Local-energy lower bounds in the S sector of a bulk trion X⁻ with masses 1.25 : 1 : 8

Particles 1 and 2 are electrons from different bands, with masses 1.25 and 1, and 3 is a hole of mass 8. They move in a continuous medium with parabolic bands and 1/r potentials. With ħ = e²/ε = 1,
H = p₁²/2.5 + p₂²/2 + p₃²/16 − 1/r₁ − 1/r₂ + 1/r₁₂,
where r₁ and r₂ are measured from particle 3 and p₃ = −p₁ − p₂.
The S sector has L = 0 and even parity. Its continuum starts at E∞ = −0.54054054…, the 1s energy of the exciton (1, 3), whose reduced mass is about 1.081. Bound the bottom E₁ of its spectrum from below without knowing any higher level, with gaps relative to |E∞|.

Bounds are rounded outwards (lower ones down, upper ones up). Gaps come from the printed numbers, as does the final percentage, which is rounded up.

Barta's inequality. Take φ = exp(−S), which needn't be normalizable. Writing ψ = φf gives ⟨H⟩ = ∫ |φ|² Σᵢ|∇ᵢf|²/(2mᵢ) + ⟨Hφ/φ⟩, so E₁ is at least the infimum of the local energy Hφ/φ = V + Σᵢ(ΔᵢS − |∇ᵢS|²)/(2mᵢ). The poles of the potential V cancel if S's slope in each distance is exactly that pair's reduced mass times its attraction, here (40/37) × 1, (8/9) × 1 and −(5/9) × 1. That gives S₀ = (40/37)r₁ + (8/9)r₂ − (5/9)r₁₂ and, with θᵢ the angle at particle i,
Hφ/φ = −841/666 + (160/333) cos θ₁ + (40/81) cos θ₂ − (40/333) cos θ₃.
This is least on a straight line, since a stationary triangle would need all three cosines' coefficients to share a strict sign. With particle 1, 2 or 3 in the middle it is −8209/5994, −8369/5994 or −1009/5994, so E₁ ≥ −8369/5994. Dropping the repulsion and p₃² gives −1.125, which is better. From above, 126 Hylleraas terms reach only −0.540459, so the bound is E₁ ≤ E∞ ≤ −0.54054.

Cubic corrections. Take S = S₀ + P/(ℓ² + r₁² + r₂²) with ℓ = 3, where the cubic P leaves those slopes unchanged wherever two particles meet. Hφ/φ is concave in P, so the best P solves a convex problem. Its terms were dropped one at a time, always the one least missed on a sample of triangles. The table admits them in the reverse order, and gives the best bound so far:
term added | E₁ ≥ | gap/|E∞|
r₁(r₂² − r₁₂²) | −8369/5994 | 1.6
r₁₂² | −1.373 | 1.5
r₂(r₁² − r₁₂²) | −1.091 | 1.0
r₁³ | −1.074 | 0.99
r₂³ | −0.885 | 0.64
r₁₂³ | −0.866 | 0.60
[r₁r₂(r₁ + r₂ − r₁₂) + r₁₂(r₁² + r₂²)/2] | −0.775 | 0.43
r₂² | −0.761 | 0.41
r₁² | −0.738 | 0.37
r₁₂(r₁² − r₂²) | −0.737 | 0.36
With all the terms, ℓ = 0.4 gives −0.872, ℓ = 1 gives −0.81 and ℓ = 8 gives −0.869.

Certificates. Clearing denominators turns Hφ/φ − E into a polynomial of degree 11, and its Bernstein coefficients are checked to be nonnegative on boxes of size and shape that cover all triangles, however large. With P's coefficients rounded, which can cost a little,
P = 0.9r₁₂² − 0.28r₁(r₂² − r₁₂²) − 0.29r₂(r₁² − r₁₂²) proves E₁ ≥ −1.102;
P = 1.15r₁₂² − 0.392r₁³ − 0.377r₂³ − 0.12r₁(r₂² − r₁₂²) − 0.136r₂(r₁² − r₁₂²) proves E₁ ≥ −0.886;
P = 0.9r₁² + 0.82r₂² + 0.76r₁₂² − 0.76r₁³ − 0.73r₂³ − 0.32r₁₂³ − 0.51r₁(r₂² − r₁₂²) − 0.54r₂(r₁² − r₁₂²) + 0.57[r₁r₂(r₁ + r₂ − r₁₂) + r₁₂(r₁² + r₂²)/2] proves E₁ ≥ −0.742. On a few triangles, the local energy of S₀ compares as follows with that for the last P, whose three parts use the unrounded slopes:
r₁, r₂, r₁₂ | Hφ/φ for S₀ | S's three slopes | V | terms linear in S | quadratic term | Hφ/φ
1, 2, 1 | −1.37 | 1.07, 0.592, −0.268 | −0.50 | 0.83 | −0.94 | −0.61
1, 2, 3 | −0.17 | 1.16, 0.757, −0.145 | −1.17 | 1.28 | −0.61 | −0.50
1, 5, 4 | −1.37 | 1.10, 0.147, 0.0433 | −0.9500 | 1.0435 | −0.5659 | −0.4724
2, 1, 1 | −1.40 | 0.774, 0.872, −0.272 | −0.50 | 0.84 | −0.92 | −0.58
3, 4, 5 | −0.58 | 0.818, 0.371, 0.0558 | −0.38 | 0.19 | −0.43 | −0.62
4, 5, 1 | −1.37 | 0.840, 0.402, −0.349 | 0.550 | −0.293 | −0.663 | −0.406
5, 2, 4 | −1.05 | 0.320, 0.878, 0.0319 | −0.450 | 0.507 | −0.503 | −0.446
6, 8, 10 | −0.58 | 0.767, 0.273, 0.0677 | −0.19 | 0.06 | −0.36 | −0.49

What holds the cubic bound down at ℓ = 3. The dual optimum (uncertified) is a distribution over the triangles where Hφ/φ is least. Each row merges nearby triangles and shows the heaviest:
weight | r₁, r₂, r₁₂
54% | 2.06, 2.49, 3.89
14% | 0.871, 0.871, ≈ 0 (flat)
12% | infinitely large, as 1.00 : 1.00 : ≈ 0 (flat)
8% | ≈ 0, 1.97, 1.97 (flat)
6% | infinitely large, as 1.00 : ≈ 0 : 1.00 (flat)
3% | infinitely large, as ≈ 0 : 1.00 : 1.00 (flat)
3% | all others

Higher degrees. Take S = S₀ + P/(ℓ² + r₁² + r₂²)ⁿ, with P of degree 2n + 1 and ℓ from a coarse scan:
n | coefficients | ℓ | E₁ ≥ | gap/|E∞| | seconds
1 | 10 | 3 | −0.737 | 0.36 | 1
2 | 40 | 3 | −0.5701 | 0.055 | 7
3 | 98 | 2 | −0.54598 | 0.010 | 50
So −0.54598 ≤ E₁ ≤ −0.54054. That doesn't decide whether electron 2 binds, but any binding is under 1.1% of |E∞|.